Ising model on the maple-leaf lattice, with J₁, J₁′, J₁″ and h

The infinite maple-leaf lattice consists of the integer points (x, y) with x + 3y not divisible by 7, with metric R² = x² + xy + y². Each site has a spin σ = ±1, and H = Σ J σᵢσⱼ − Σ h σᵢ, counting each pair once, with couplings labelled by symmetry class.

class | R² | example | pairs per site
1 | 1 | (1,0) to (2,0) | 1
1′ | 1 | (1,0) to (0,1) | 1
1″ | 1 | (0,1) to (1,1) | 1/2

Bound the ground-state energy per site, E₀, for (J₁, J₁′, J₁″, h) = (2, 1, 1, 2), (3, −2, 2, 1), (3, 2, −1, 1), (6, 1, 5, 2), (3, 1, −1, 5) and (4, −2, −2, 7).

With spatial averages M = ⟨σ⟩ and C = ⟨σᵢσⱼ⟩, the energy per site is E = J₁C₁ + J₁′C₁′ + (1/2)J₁″C₁″ − hM. An inequality that holds in every state of a small cluster can be averaged over all the cluster's symmetry images. That makes it a linear constraint on these moments in any configuration, periodic or not. Below, a, b, c, … are the values on a cluster's sites, in order, and brackets give the classes of their pairs. Each step adds a constraint that the last optimum violates, and minimizes E again. The steps were picked from a wider search, with the final certificate known.

For (2, 1, 1, 2), E = −2M + 2C₁ + C₁′ + (1/2)C₁″. Term by term, E ≥ −11/2 at the moments (M, C₁, C₁′, C₁″) = (1, −1, −1, −1).
On the pair a (1,0), b (0,1) [in class 1′], L₁ = ⟨(1−a)(1−b)⟩ = 1 − 2M + C₁′ ≥ 0. It was −2 at the last optimum; now linear programming gives E ≥ −7/2 at (1, −1, 1, −1).
On (0,1), (1,1) [in class 1″], L₂ = ⟨(1−a)(1−b)⟩ = 1 − 2M + C₁″ ≥ 0. It was −2, but (0, −1, −1, −1) still reaches −7/2.
On the equilateral triangle a (1,0), b (2,0), c (1,1) [all pairs in class 1], ⟨(a+b+c)²⟩ = 3 + 6C₁ ≥ 1, as the sum is odd, so L₃ = 1 + 3C₁ ≥ 0. It was −2; now E ≥ −13/6 at (0, −1/3, −1, −1).
On (1,0), (0,1), (1,1) [ac in class 1; ab in 1′; bc in 1″], (a+b+c)² ≥ 1 gives L₄ = 1 + C₁ + C₁′ + C₁″ ≥ 0. It was −4/3; now E ≥ −11/6 at (1/3, −1/3, −1/3, −1/3).
The certificate is E + 11/6 = (3/4)L₁ + (1/4)L₂ + (7/12)L₃ + (1/4)L₄, in which no term is negative. From above, a search of periodic cells suggests σ = −1 only where x − y ≡ 0 mod 3 (18-site cell). Per cell 12 of 18, 12 of 18 and 6 of 9 pairs are antiparallel, which matches the optimum, so E₀ = −11/6.
Relative to the ordering energy (a uniformly random configuration’s energy minus this one’s), 11/6, the gap went 200%, 91%, 91%, 18%, 0, and dropping one constraint reopens it to 73% (L₁), 18% (L₂), 64% (L₃) or 18% (L₄). For general couplings the multipliers are (2J₁′ − J₁″ + h)/4 on L₁, (J₁″ + h − 2J₁′)/4 on L₂, (4J₁ − 2J₁′ − J₁″ + h)/12 on L₃ and (2J₁′ + J₁″ − h)/4 on L₄. Varying h alone, the proof holds for 1 ≤ h ≤ 3. Below 1 the structure is beaten by σ = −1 only where 2x − y ≡ 1, 2, 5, 6, 10, 11 mod 14 (12-site cell), with moments (0, −1/3, −1, 1/3).

For (3, −2, 2, 1), E = −M + 3C₁ − 2C₁′ + C₁″. With L₁ to L₄, E ≥ −4 at (0, −1/3, 1, −1).
On the sites of L₄, (b+c−a)² ≥ 1 gives L₅ = 1 − C₁ − C₁′ + C₁″ ≥ 0. It was −2/3; now E ≥ −11/3 at (1/3, −1/3, 1, −1/3).
The certificate is E + 11/3 = (1/2)L₂ + (7/6)L₃ + (1/2)L₅ + (3/2)(1 − C₁′). Take σ = −1 only where x − 4y ≡ 1, 4, 5, 16, 17, 20 mod 21 (18-site cell). Per cell 12 of 18, 0 of 18 and 6 of 9 pairs are antiparallel, which matches the optimum, so E₀ = −11/3.
Relative to the ordering energy, 11/3, the gap went 9.1%, 0, and dropping one constraint reopens it to 18% (L₂), 64% (L₃) or 9.1% (L₅). For general couplings the multipliers are h/2 on L₂, (2J₁ + J₁″ − h)/6 on L₃, (J₁″ − h)/2 on L₅ and (h − 2J₁′ − J₁″)/2 on (1 − C₁′). Varying h alone, the proof holds for 0 ≤ h ≤ 2.

For (3, 2, −1, 1), E = −M + 3C₁ + 2C₁′ − (1/2)C₁″. With L₁ to L₅, E ≥ −7/2 at (0, −1/3, −1, 1).
On the sites of L₄, (a+b−c)² ≥ 1 gives L₆ = 1 − C₁ + C₁′ − C₁″ ≥ 0. It was −2/3; now E ≥ −19/6 at (0, −1/3, −1, 1/3).
The certificate is E + 19/6 = (1/2)L₁ + (7/6)L₃ + (1/2)L₆ + (1 + C₁′). Take σ = −1 only where 2x − y ≡ 1, 2, 5, 6, 10, 11 mod 14 (12-site cell). Per cell 8 of 12, 12 of 12 and 2 of 6 pairs are antiparallel, which matches the optimum, so E₀ = −19/6.
Relative to the ordering energy, 19/6, the gap went 11%, 0, and dropping one constraint reopens it to 21% (L₁), 74% (L₃) or 11% (L₆). The simpler choice of σ = −1 only where 2x − y ≡ 1, 6 mod 7 (6-site cell) has moments (1/3, −1/3, −1/3, 1), so the certificate's nonzero term is 1 + C₁′ = 2/3, and it lies 2/3 above the lower bound.

For (6, 1, 5, 2), E = −2M + 6C₁ + C₁′ + (5/2)C₁″. With L₁ to L₆, E ≥ −25/6 at (0, −1/3, 1/3, −1).
The certificate is E + 25/6 = L₂ + (5/3)L₃ + L₄ + (1/2)(1 + C₁″). Take σ = −1 only where 2x − y ≡ 1, 3, 5 mod 7 (6-site cell). Per cell 4 of 6, 2 of 6 and 3 of 3 pairs are antiparallel, which matches the optimum, so E₀ = −25/6.
Relative to the ordering energy, 25/6, dropping one constraint reopens the gap to 32% (L₂), 80% (L₃) or 32% (L₄). As C₁′ = 1/3 − (1/3)L₃ + L₄ − (1 + C₁″), any configuration within ε of E₀ has 1/3 − 2ε ≤ C₁′ ≤ 1/3 + ε.

For (3, 1, −1, 5), E = −5M + 3C₁ + C₁′ − (1/2)C₁″. With L₁ to L₆, E ≥ −11/2 at (1, −1/3, 1, 1).
On (1,0), (2,0) [in class 1], L₇ = ⟨(1−a)(1−b)⟩ = 1 − 2M + C₁ ≥ 0. It was −4/3; now E ≥ −7/2 at (1/3, −1/3, −1/3, 1).
The certificate is E + 7/2 = L₁ + (1/2)L₃ + (3/2)L₇ + (1/2)(1 − C₁″). Take σ = −1 only where 2x − y ≡ 1, 6 mod 7 (6-site cell). Per cell 4 of 6, 4 of 6 and 0 of 3 pairs are antiparallel, which matches the optimum, so E₀ = −7/2.
Relative to the ordering energy, 7/2, the gap went 57%, 0, and dropping one constraint reopens it to 9.5% (L₁), 29% (L₃) or 57% (L₇). As M = 1/3 + (1/6)L₃ − (1/2)L₇, any configuration within ε of E₀ has 1/3 − (1/3)ε ≤ M ≤ 1/3 + (1/3)ε.

For (4, −2, −2, 7), E = −7M + 4C₁ − 2C₁′ − C₁″. With L₁ to L₇, E ≥ −20/3 at (1/3, −1/3, 1, 1).
On the sites of L₄, (a−b+c)² ≥ 1 gives L₈ = 1 + C₁ − C₁′ − C₁″ ≥ 0. It was −4/3; now E ≥ −6 at (1, 1, 1, 1).
The certificate is E + 6 = (7/2)L₇ + (1/2)L₈ + (3/2)(1 − C₁′) + (1/2)(1 − C₁″). Take σ = +1 everywhere. Per cell 0 of 6, 0 of 6 and 0 of 3 pairs are antiparallel, which matches the optimum, so E₀ = −6.
Relative to the ordering energy, 6, the gap went 11%, 0, and dropping one constraint reopens it to 17% (L₇) or 11% (L₈). For general couplings the multipliers are h/2 on L₇, (2J₁ − h)/2 on L₈, (h − 2J₁ − 2J₁′)/2 on (1 − C₁′) and (h − 2J₁ − J₁″)/2 on (1 − C₁″). Varying h alone, the proof holds for 6 ≤ h ≤ 8. Below 6 the structure is beaten by σ = −1 only where x − 4y ≡ 1, 4, 5, 16, 17, 20 mod 21 (18-site cell), with moments (1/3, −1/3, 1, −1/3).

The searches whose results were kept took 0.3 s.